Testing a 2-RDM bound against second-order perturbation theory: two C–H σ bonds and one C–S σ bond of methanesulfenic acid with its C–H6 bond stretched to 1.45 Å

Methanesulfenic acid (CH₄OS, SMILES CSO), with its C–H6 bond stretched from 1.09 to 1.45 Å. Bond lengths in Å: C–S 1.82; C–H5 1.08. We keep 6 electrons in 6 localized RHF/6-31G orbitals, and freeze the other 28. Filled in the mean field: 1 = σ(C–S), 2 = σ(C–H5), 3 = σ(C–H6). Empty: 4 = σ*(C–S), 5 = σ*(C–H6), 6 = σ*(C–H5).

H = Σ h_pq E_pq + ½ Σ (pq|rs)(E_pq E_rs − δ_qr E_ps), where E_pq = a_p†a_q + b_p†b_q, and a and b annihilate up and down electrons. Our bounds are for this finite model, defined by these rounded integrals, with h_pq = h_qp, (pq|rs) = (qp|rs) = (rs|pq) and all others zero. Repulsion integrals under 15 were replaced by their mean field. All energies are in millihartree.
h11 = −2759, h22 = −2896, h33 = −2532, h44 = −2026, h55 = −2099, h66 = −1989, h12 = −153, h13 = −118, h14 = −408, h15 = −49, h16 = −51, h23 = −103, h24 = −59, h25 = −51, h26 = −317, h34 = −48, h35 = −385, h36 = −52, h45 = 28, h46 = 29, h56 = 17
(11|11) = 591, (11|22) = 386, (11|33) = 351, (11|44) = 516, (11|55) = 364, (11|66) = 381, (22|22) = 688, (22|33) = 375, (22|44) = 389, (22|55) = 393, (22|66) = 635, (33|33) = 566, (33|44) = 349, (33|55) = 550, (33|66) = 371, (44|44) = 495, (44|55) = 366, (44|66) = 386, (55|55) = 574, (55|66) = 390, (66|66) = 636
(12|12) = 17, (13|13) = 16, (14|14) = 130, (15|15) = 16, (16|16) = 16, (23|23) = 18, (24|24) = 21, (25|25) = 21, (26|26) = 157, (34|34) = 16, (35|35) = 160, (36|36) = 16, (45|45) = 19, (46|46) = 19, (56|56) = 19
(11|12) = 22, (11|13) = 18, (11|14) = 29, (11|24) = 29, (11|26) = 81, (11|34) = 24, (11|35) = 93, (11|56) = −19, (22|12) = 20, (22|14) = 108, (22|16) = 25, (22|35) = 109, (22|36) = 26, (22|45) = −26, (33|13) = 21, (33|14) = 90, (33|15) = 25, (33|23) = 24, (33|25) = 26, (33|26) = 78, (33|46) = −19, (44|12) = 16, (44|14) = 41, (44|24) = 20, (44|26) = 88, (44|34) = 16, (44|35) = 99, (55|13) = 16, (55|14) = 100, (55|15) = 20, (55|23) = 18, (55|25) = 21, (55|26) = 90, (55|46) = −17, (66|14) = 110, (66|16) = 19, (66|26) = −20, (66|35) = 110, (66|36) = 20, (66|45) = −21
(12|24) = 17, (14|26) = 44, (14|35) = 46, (15|45) = 15, (16|46) = 16, (23|25) = 18, (24|46) = 17, (25|56) = 17, (26|35) = 42, (34|45) = 15, (36|56) = 16

To see why a bound on the energy E of the lowest singlet is loose, we weaken the correlation. Let F = Σ ε_p n_p, where ε is the diagonal of the Fock matrix, and replace H by F + λ(H − F). Does the bound get the energy right to second order in λ, and which conditions make it do so? The variational 2-RDM (two-electron reduced density matrix) lower bound, or bootstrap, is a semidefinite program. Its unknowns are the one- and two-body moments (expectation values), and it minimizes ⟨H⟩ under conditions that the true state meets. The moments that it finds, the minimizer, need not be those of any state. They can be taken real, and averaged over spin rotations. We start with the sum rules ⟨N⟩ = 6, ⟨E_pq N⟩ = 6⟨E_pq⟩ and ⟨S²⟩ = 0, and with ⟨O†O⟩ ≥ 0 for every O that removes two electrons (the P condition), adds two (Q) or moves one (G). At each step we try further conditions, shortlist them by their results, and from that list keep the cheapest that gains at least nine tenths as much as the best, as λ → 0 when we aim at weak coupling and otherwise at λ = 1.

For orbital 1, say, α1 = a1†a1, β1 = b1†b1, α1′ = 1 − α1, n1 = E11, m1 = 2 − n1, S1 is its spin, and z1, s1 and d1 project on zero, single and double occupation. A configuration lists the number of electrons in each orbital. The upper bound comes from a trial state, here the lowest singlet eigenvector, at −10244.003. Its main configurations, with their weights rounded down, are 222000 95.6%, 220020 2.1%, 022200 0.78%, 202002 0.73%, 121110 0.19%, 112101 0.13%. Numbers are computed in floating point unless they are called proved. Proved bounds are rounded outwards. Unproved energies and gains can be off by 1 in their last digit, as we round them so that they add up. Working uses the printed numbers, an expectation value given without working uses the unrounded moments, and a 0 may be a small number rounded.

The ε_p = h_pp + Σ_i [2(pp|ii) − (pi|pi)], summed over filled i, are −727, −721, −548, 315, 318 and 596. The mean-field determinant has ⟨H⟩ = −10183.
Second-order perturbation theory lowers the energy by λ² times the sum over excitations of a squared matrix element divided by the rise in F. That is 160²/1732 ≈ 14.78 for 33→55, 157²/2634 ≈ 9.36 for 22→66, 130²/2084 ≈ 8.11 for 11→44, 4·46²/1908 ≈ 4.44 for 13→45, 4·44²/2359 ≈ 3.28 for 12→46, 4·42²/2183 ≈ 3.23 for 23→56, 21²/2072 ≈ 0.21 for 22→44, 21²/2078 ≈ 0.21 for 22→55 and 0.49 for the rest, which add up to 44.11.

At λ = 1, ½ and ¼, the lowest singlet's energy less the determinant's, divided by λ², is −61.003, −50.678 and −47.081. The gaps that P, Q and G leave, divided by λ², are 2.524, 1.398 and 1.075. Their limit as λ → 0 comes from another semidefinite program, for the first- and second-order changes in the moments, and is 0.850. It isn't zero, so P, Q and G get even the second-order energy wrong.

Step 1. We aim at weak coupling, and look at λ = ¼, with the lowest eigenvector there as the trial state. We show a few of the moments, rounded, in units of 10⁻⁶. We mostly pick ones that differ a lot from the trial state's, or that a test below depends on.
moment | meaning | trial state | minimizer
m2 | holes in σ(C–H5) | 726 | 743
z2 | σ(C–H5) empty | 273 | 303
m1m3 | holes in σ(C–S) times holes in σ(C–H6) | 148 | 446
n4n5 | electrons in σ*(C–S) times electrons in σ*(C–H6) | 148 | 447
E31² | a pair from σ(C–S) to σ(C–H6) | 178 | 404
E52² | a pair from σ(C–H5) to σ*(C–H6) | −5012 | −9478
E63² | a pair from σ(C–H6) to σ*(C–H5) | −3410 | −8501
Against the trial state, the minimizer changes the terms of H that move no electrons by +0.070. Among the others, it saves most on moving a pair from σ(C–H5) to σ*(C–H6) (−0.023), then a pair from σ(C–H6) to σ*(C–H5) (−0.020), then a pair from σ(C–S) to σ*(C–H6) (−0.020).
With K = n4 + n5 + n6 electrons excited, ⟨K(K − 1)⟩/⟨K⟩ would be 1 for double excitations alone. It is 1.00 in the trial state and 1.51 in the minimizer, whose excitations come in larger bunches.

To leading order, a double excitation's probability is the square of its amplitude, the moment that moves two electrons from given filled to given empty spin orbitals. So the sum of those squares, divided by half the number of excited electrons, should be at most 1 to that order. It is 0.999 in the trial state and 1.041 in the minimizer, which gets more amplitude than it pays for in excited electrons.

To find the numbered tests, we scan thousands of simple inequalities at the minimizer, and pick a few that it breaks, favouring short ones with a large estimated gain.

(1) The spin of σ*(C–H5) can couple to σ(C–H5) only while that holds one electron, and S2·S6 is −¾ in a singlet and ¼ in a triplet. So S2·S6 ≥ −¾ s2.
⟨¾ s2 + S2·S6⟩ = ¾(137) + (−109) = −6.25, which is impossible. The trial state gives 0.5.

Erdahl's T2 condition is ⟨O†O + OO†⟩ ≥ 0 for any sum O of products of a creator followed by two annihilators. The three-body terms cancel.
(2) This tests the amplitude for moving a pair from σ(C–S) to σ(C–H6) with the T2 operators u = a1†a3a5, v = b4†a3b5 and w = b3†b1a5, writing (u,v) for ⟨u†v + vu†⟩.
(u,u) = ⟨α1′α3α5 + α1α3′α5′⟩ = ⟨α3′ − α1′α3′ + α1′α5 − α3′α5⟩ = 793 − 123 + 124 − 792 = 2
(v,v) = ⟨α3β4′β5 + α3′β4β5′⟩ = ⟨β5 + α3′β4 − α3′β5 − β4β5⟩ = 793 + 100 − 691 − 124 = 78
(w,w) = ⟨β1β3′α5 + β1′β3α5′⟩ = ⟨β1′ − β1′β3′ − β1′α5 + β3′α5⟩ = 422 − 123 − 100 + 691 = 890
(u,v) = ⟨a5†b4†b5a1⟩ = −54
(u,w) = ⟨a3†b3†b1a1⟩ = 202
(v,w) = 0
For O = 5u + 2v − w, (O,O) = 25(2) + 4(78) + 890 + 20(−54) − 10(202) − 4(0) = −1848, which is impossible. The trial state gives 922. Mixing in 1848/2770 ≈ 67% of the trial state would repair it, so alone it can close at most that much of the gap.

T1 is like T2, but for products of three annihilators. T2′ extends T2 by letting each of its two squares add its own single annihilators, on any of the same orbitals, to O. Braces limit O to some orbitals. Three sets in braces give the orbitals for each of O's three factors. Doublet or quartet limits O to that spin. We can ask that a few orbitals have a positive reduced density matrix, with only the electron numbers and spins that the other orbitals can complete. Its higher moments are new unknowns, shared with any other condition on those orbitals.
A condition's cost is its number of Lagrange multipliers: one for an equation or inequality, and r(r + 1)/2 for each spin block with r rows, which makes 2034 for P, Q and G.
Several candidates are chosen in advance, with each factor on all the filled or all the empty orbitals. They include two blocks of T2′ that we already expect, together, to get the second order right. To search for good orbitals for another condition, we estimate the gains of many choices at the λ that we look at, solve with up to three of the most promising, and list the best at that λ. Other candidates may just take the orbitals of a numbered test. In all we solve with 18 conditions, and list 13.
condition | cost | gap/λ² at 1 | at ½ | at ¼ | as λ → 0
(2) alone | 1 | 2.452 | 1.332 | 1.036 | 0.850
density matrix of {2,6} | 15 | 2.524 | 1.392 | 1.067 | 0.840
density matrices of {2,3,5}, {2,3,6}, {2,5,6} and {3,5,6} | 420 | 2.051 | 0.957 | 0.653 | 0.456
T2 on {1,2,3}†{4,5,6}{4,5,6} | 423 | 2.524 | 1.398 | 1.075 | 0.850
T2′ on {1,2,3}†{4,5,6}{4,5,6} | 825 | 1.955 | 0.656 | 0.288 | 0.038
T2′ on {4,5,6}†{1,2,3}{1,2,3} | 825 | 2.254 | 0.792 | 0.359 | 0.078
density matrix of {1,2,5,6} | 860 | 1.542 | 0.672 | 0.463 | 0.348
T1 on {2,3,4,5,6} | 875 | 1.402 | 0.513 | 0.314 | 0.232
T2′ on {1,2,3,4,5}†{1,3}{4,5} | 1485 | 1.940 | 0.961 | 0.700 | 0.547
T2′ on {1,2,3}†{4,5,6}{4,5,6} plus T2′ on {4,5,6}†{1,2,3}{1,2,3} | 1650 | 1.932 | 0.642 | 0.270 | 0.000
T2 on {4,5,6}†{1,2,3}{4,5,6} | 1863 | 1.374 | 0.523 | 0.324 | 0.233
T2 on {1,2,3}†{1,2,3}{4,5,6} | 1863 | 1.288 | 0.480 | 0.304 | 0.220
doublet T1 | 2485 | 0.512 | 0.133 | 0.056 | 0.032
The cheapest that gets the second order right, to these digits, is T2′ on {1,2,3}†{4,5,6}{4,5,6} plus T2′ on {4,5,6}†{1,2,3}{1,2,3}. We keep T2′ on {1,2,3}†{4,5,6}{4,5,6}.

Step 2. We aim at weak coupling, and look at λ = ¼, with the lowest eigenvector there as the trial state. The unit is now 10⁻⁷.
moment | meaning | trial state | minimizer
d4 | σ*(C–S) doubly occupied | 2943 | 3134
m1m3 | holes in σ(C–S) times holes in σ(C–H6) | 1480 | 6674
m2n6 | holes in σ(C–H5) times electrons in σ*(C–H5) | 12199 | 12574
n4n5 | electrons in σ*(C–S) times electrons in σ*(C–H6) | 1478 | 6997
E41² | a pair from σ(C–S) to σ*(C–S) | −335885 | −338255
⟨K(K − 1)⟩/⟨K⟩ is 1.82, against 1.00 in the trial state.

The ratio of squared amplitudes to excited pairs is now 0.999.

(3) X = α1′ + β4 − α4 takes integer values, so X(X − 1) ≥ 0.
⟨½X(X − 1)⟩ = ⟨α4 − α1′α4 + α1′β4 − α4β4⟩ = 4185 − 4126 + 3028 − 3134 = −47, which is impossible. The trial state gives 1.2.

(4) This tests the amplitude for moving a pair from σ(C–H5) to σ(C–H6) with the T1 operators u = a2b2a6 and v = a3b3a6.
(u,u) = ⟨α2β2α6 + α2′β2′α6′⟩ = ⟨α6 + α2′β2′ − α2′α6 − β2′α6⟩ = 3575 + 2771 − 3572 − 2715 = 59
(v,v) = ⟨α3β3α6 + α3′β3′α6′⟩ = ⟨α6 + α3′β3′ − α3′α6 − β3′α6⟩ = 3575 + 6717 − 1124 − 1063 = 8105
(u,v) = ⟨a3†b3†b2a2⟩ = 1150
For O = 8u − v, (O,O) = 64(59) + 8105 − 16(1150) = −6519, which is impossible. The trial state gives 5603.

We solve with 11 conditions, and list 9.
condition | cost | gap/λ² at 1 | at ½ | at ¼ | as λ → 0
(3) alone | 1 | 1.954 | 0.654 | 0.287 | 0.038
(4) for every choice of orbitals | 120 | 1.844 | 0.571 | 0.246 | 0.033
T1 on {1,2,3}{1,2,3}{4,5,6} | 423 | 1.138 | 0.310 | 0.117 | 0.008
T2′ on {4,5,6}†{1,2,3}{1,2,3} | 825 | 1.932 | 0.642 | 0.270 | 0.000
density matrices of {1,3,4,5} and {3,4,5,6} | 1720 | 1.022 | 0.282 | 0.097 | 0.006
T2 on {1,2,3}†{1,2,3}{4,5,6} | 1863 | 1.140 | 0.358 | 0.166 | 0.038
T2′ on {1,3,4,5}†{1,3,5}{1,3,4,5} | 2646 | 1.439 | 0.475 | 0.209 | 0.038
T2 on {1,2,3,4,5,6}†{3,6}{2,5,6} | 2676 | 1.324 | 0.398 | 0.176 | 0.027
all of T1 | 2695 | 0.389 | 0.090 | 0.033 | 0.004
The cheapest that gets the second order right, to these digits, is T2′ on {4,5,6}†{1,2,3}{1,2,3}. We keep T2′ on {4,5,6}†{1,2,3}{1,2,3}.

Step 3. We aim at full strength, and look at λ = 1. The unit is now 10⁻⁴.
moment | meaning | trial state | minimizer
m2n6 | holes in σ(C–H5) times electrons in σ*(C–H5) | 333 | 364
m3n4 | holes in σ(C–H6) times electrons in σ*(C–S) | 37 | 198
n4n5 | electrons in σ*(C–S) times electrons in σ*(C–H6) | 32 | 188
E32² | a pair from σ(C–H5) to σ(C–H6) | 39 | 86
E41² | a pair from σ(C–S) to σ*(C–S) | −1799 | −1870
Against the trial state, the minimizer changes the terms of H that move no electrons by +3.40. Among the others, it saves most on moving a pair from σ(C–S) to σ*(C–S) (−0.93), then two electrons from σ(C–S) and σ(C–H6) to σ*(C–S) and σ*(C–H6) (−0.57), then a pair from σ(C–H5) to σ*(C–H5) (−0.55).
⟨K(K − 1)⟩/⟨K⟩ is 1.87, against 1.06 in the trial state.

(5) This tests the amplitude for moving a pair from σ(C–H5) to σ(C–H6) with the T1 operators u = a2b2a6, v = a1b1a6 and w = a3b3a6.
(u,u) = ⟨α2β2α6 + α2′β2′α6′⟩ = ⟨α6 + α2′β2′ − α2′α6 − β2′α6⟩ = 98 + 88 − 97 − 86 = 3
(v,v) = ⟨α1β1α6 + α1′β1′α6′⟩ = ⟨α6 + α1′β1′ − α1′α6 − β1′α6⟩ = 98 + 92 − 31 − 33 = 126
(w,w) = ⟨α3β3α6 + α3′β3′α6′⟩ = ⟨α6 + α3′β3′ − α3′α6 − β3′α6⟩ = 98 + 237 − 34 − 33 = 268
(u,v) = ⟨a2†b2†b1a1⟩ = 28
(u,w) = ⟨a3†b3†b2a2⟩ = 43
(v,w) = ⟨a3†b3†b1a1⟩ = 38
For O = 8u − v − w, (O,O) = 64(3) + 126 + 268 − 16(28) − 16(43) + 2(38) = −474, which is impossible. The trial state gives 125.

condition | cost | gap/λ² at 1 | at ½ | at ¼ | as λ → 0
T1 on {6}{1,2,3}{1,2,3} | 51 | 1.765 | 0.533 | 0.211 | 0.000
quartet T1 | 210 | 1.692 | 0.545 | 0.228 | 0.000
T2 on {4,5,6}†{1,2,3}{4,5,6} | 1863 | 1.067 | 0.320 | 0.135 | 0.000
all of T1 | 2695 | 0.376 | 0.086 | 0.031 | 0.000
quartet T2 | 4095 | 0.547 | 0.134 | 0.053 | 0.000
We keep all of T1.

Step 4. We aim at full strength, and look at λ = 1.
moment | meaning | trial state | minimizer
m1m2 | holes in σ(C–S) times holes in σ(C–H5) | 20 | 37
m1n6 | holes in σ(C–S) times electrons in σ*(C–H5) | 22 | 37
n4n6 | electrons in σ*(C–S) times electrons in σ*(C–H5) | 19 | 34
E41² | a pair from σ(C–S) to σ*(C–S) | −1799 | −1817
E62E53 | electrons from σ(C–H5) to σ*(C–H5) and from σ(C–H6) to σ*(C–H6) | −703 | −745
Against the trial state, the minimizer changes the terms of H that move no electrons by +0.85. Among the others, it saves most on moving two electrons from σ(C–H5) and σ(C–H6) to σ*(C–H6) and σ*(C–H5) (−0.35), then a pair from σ(C–S) to σ*(C–S) (−0.23), then two electrons from σ(C–S) and σ(C–H6) to σ*(C–S) and σ*(C–H6) (−0.17).

condition | cost | gap/λ² at 1 | at ½ | at ¼ | as λ → 0
T1 on {1,2,3}{4,5,6}{4,5,6} | 423 | 0.376 | 0.086 | 0.031 | 0.000
density matrices of {1,2,4,6} and {2,3,5,6} | 1720 | 0.294 | 0.052 | 0.014 | 0.000
T2 on {1,2,3}†{1,2,3}{4,5,6} | 1863 | 0.370 | 0.086 | 0.031 | 0.000
We keep the density matrices of {1,2,4,6} and {2,3,5,6}.

At λ = 1 the gap is now 0.294, and the error in the second-order energy has gone from 0.850 to 0.000. Leaving out each addition in turn would lose 0.072, 0.024, 0.582 and 0.082 at λ = 1. For comparison, P, Q and G would leave 0.511 with all of T1 at a cost of 2695, or 0.065 with all of T2′ at a cost of 30201.

For the conditions that we kept, the Lagrange multipliers write H as a constant plus terms with nonnegative expectation values (a sum-of-squares certificate, too long to print). Rounding them and the trial state, checking in exact arithmetic and rounding the result outwards proves −10244.298 ≤ E ≤ −10244.002.
Evaluating the certificate in the trial state shows where the remaining gap is, rounded so as to add up: 0.007 in P, 0.010 in Q, 0.135 in G, 0.003 in T2′ on {1,2,3}†{4,5,6}{4,5,6}, 0.012 in T2′ on {4,5,6}†{1,2,3}{1,2,3}, 0.073 in all of T1 and 0.054 in the density matrices of {1,2,4,6} and {2,3,5,6}.